Bounds on the strength of the ²B₂ → ²A₁ line of H₂BS

H₂BS is planar (yz), with B–S in that order along the twofold axis z. It has B–H = 1.21 Å, B–S = 1.73 Å and ∠HBS = 120°. Ĥ is the Coulomb Hamiltonian of 9 electrons (14 more are frozen) in 9 orbitals: 6a₁² 2b₂² 7a₁² 2b₁² 3b₂¹ of Hartree–Fock (ROHF) in cc-pVDZ, and the 4 virtual combinations closest to the STO-3G space. Its rounded integrals define a finite-basis problem, not the continuum one. Energies are in mEh, with totals counted from E(ROHF) = −423.372 Eh. The spin-averaged Fock levels are 6a₁ −665, 2b₂ −521 (50% on H), 7a₁ −486 (59% on S), 2b₁ −411 (86% on S), 3b₂ −210 (95% on S), 3b₁ 212 (87% on B), 8a₁ 527 (56% on B), 9a₁ 630 (55% on B) and 4b₂ 680 (53% on B). Percentages are uncertified weights of orbitals on sets of like atoms and, below, of vectors in excitations i → a of the ROHF determinant (only the largest are listed). The active orbitals are then relaxed to minimize the mean energy of the two states below (CASSCF), and keep their names.

ψ₀ is the lowest of 2252 ²B₂ states and ψ₁ the lowest of 2256 ²A₁ states (in C₂v), ω above it. Bound T = |⟨ψ₁|Σy|ψ₀⟩|, with the sum over electrons, in bohr, and this component's oscillator strength f = ⅔ωT² (ω in Eh), given sharp floors under the next level of each symmetry. The trial pairs φ₀, φ₁ start from the determinant with ROHF's occupations and its best combination of single excitations (rank 0/1), and are improved by configuration interaction up to the given excitation ranks. Bounds are rounded outwards. Widths are taken from the printed bounds; other table entries, intermediate steps and diagnostics use unrounded values.

As an exception, the bounds on f come from the printed ones on T and ω. The sines s₀ and s₁ and the margin e are rounded up, and the percentage after “at least” down.

ψ₁ is 91% 7a₁ → 3b₂. The second levels, rounded down and proved by untimed Cholesky factorizations, are β = 142 for ²B₂ (79% 2b₂ → 3b₂) and 270 for ²A₁ (77% 6a₁ → 3b₂). Filling the highest eigenvalues of y in these orbitals, 2.14, 0.93, 0.28, 0 and 0, with 9 electrons gives ‖Σy‖ ≤ 6.7.

A trial state with mean energy E and spread σ is within an angle tan θ ≤ σ/(β − E) of its target; call the resulting sines s₀ and s₁. Let t = |⟨φ₁|Σy|φ₀⟩|, and let Δ_j = √(‖Σy φ_j‖² − t²) be the size of whatever else the operator makes of φ_j. Splitting each ψ along and across its φ, Cauchy–Schwarz puts T within e = s₁Δ₀ + s₀Δ₁ + s₀s₁‖Σy‖ of t cos θ₀ cos θ₁.

At rank 6/7, tan θ₀ ≤ 1.429/(142 + 63.6457) and tan θ₁ ≤ 0.1956/(270 − 64.1959), so s₀ = 0.00696 and s₁ = 0.000951. There t = 0.1425, Δ₀ = 1.74 (39% 2b₂ → 9a₁ and 29% 7a₁ → 4b₂) and Δ₁ = 1.62 (46% 2b₂ 7a₁ → 3b₂ 9a₁ and 16% 7a₁² → 3b₂ 4b₂). So e = 0.000951×1.74 + 0.00696×1.62 + 0.00696×0.000951×6.7 ≈ 0.0130, and T lies between 1.0000×0.1425 − e and 0.1425 + e, in [0.129, 0.156]. Temple's corrections σ²/(β − E) are 0.00993 and 0.000186, which put ω in [127.841, 127.852] about E₁ − E₀ = 127.8417.
trial pair | dimensions | ms | t | Δ₀ | Δ₁ | s₀ | s₁ | T | ω | f
rank 0/1 | 1/12 | 0.5 | 0.2078 | 1.87 | 1.74 | 0.912 | 0.888 | [0, 8.9] | [−410, 803] | ≤ 43
rank 2/3 | 129/552 | 30 | 0.1508 | 1.75 | 1.63 | 0.388 | 0.336 | [0, 2.3] | [101, 163] | [0, 0.58]
rank 3/4 | 553/1312 | 300 | 0.1437 | 1.75 | 1.62 | 0.353 | 0.242 | [0, 1.8] | [113, 156] | [0, 0.34]
rank 4/5 | 1317/1952 | 1500 | 0.1427 | 1.74 | 1.62 | 0.0708 | 0.0423 | [0, 0.36] | [127.4, 128.9] | [0, 0.012]
rank 5/6 | 1951/2204 | 3400 | 0.1426 | 1.74 | 1.62 | 0.0479 | 0.0235 | [0.01, 0.27] | [127.71, 128.30] | [0, 0.0063]
rank 6/7 | 2205/2252 | 3700 | 0.1425 | 1.74 | 1.62 | 0.00696 | 0.000951 | [0.129, 0.156] | [127.841, 127.852] | [0.00141, 0.00208]

At rank 6/7, 87% of e comes from the lower state's angle alone; the upper state is 206 below its β, and the lower one 206. T's interval, of first order in the errors, is 19% of its middle wide, while ω's, of second order, is 0.0086%. This space has no diffuse or outer correlating orbitals, so the real line can lie far from the model's. The starting pair gives f = 0.00353, at least 69% too high.

Varying B–S, with new orbitals, rank 6/7 gives (omitting any geometry where the exact T or ω is too small, or ψ₁ is far from the starting φ₁):
B–S | upper state | s₀ | s₁ | T | ω
1.50 Å | 91% 7a₁ → 3b₂ | 0.00649 | 0.00128 | [0.073, 0.101] | [144.356, 144.366]
1.73 Å | 91% 7a₁ → 3b₂ | 0.00696 | 0.000951 | [0.129, 0.156] | [127.841, 127.852]
2.00 Å | 91% 7a₁ → 3b₂ | 0.00783 | 0.00128 | [0.109, 0.139] | [110.955, 110.969]
2.30 Å | 88% 7a₁ → 3b₂ | 0.00798 | 0.00250 | [0.056, 0.088] | [94.632, 94.648]

The energy ω falls at each step from 1.50 Å to 2.30 Å.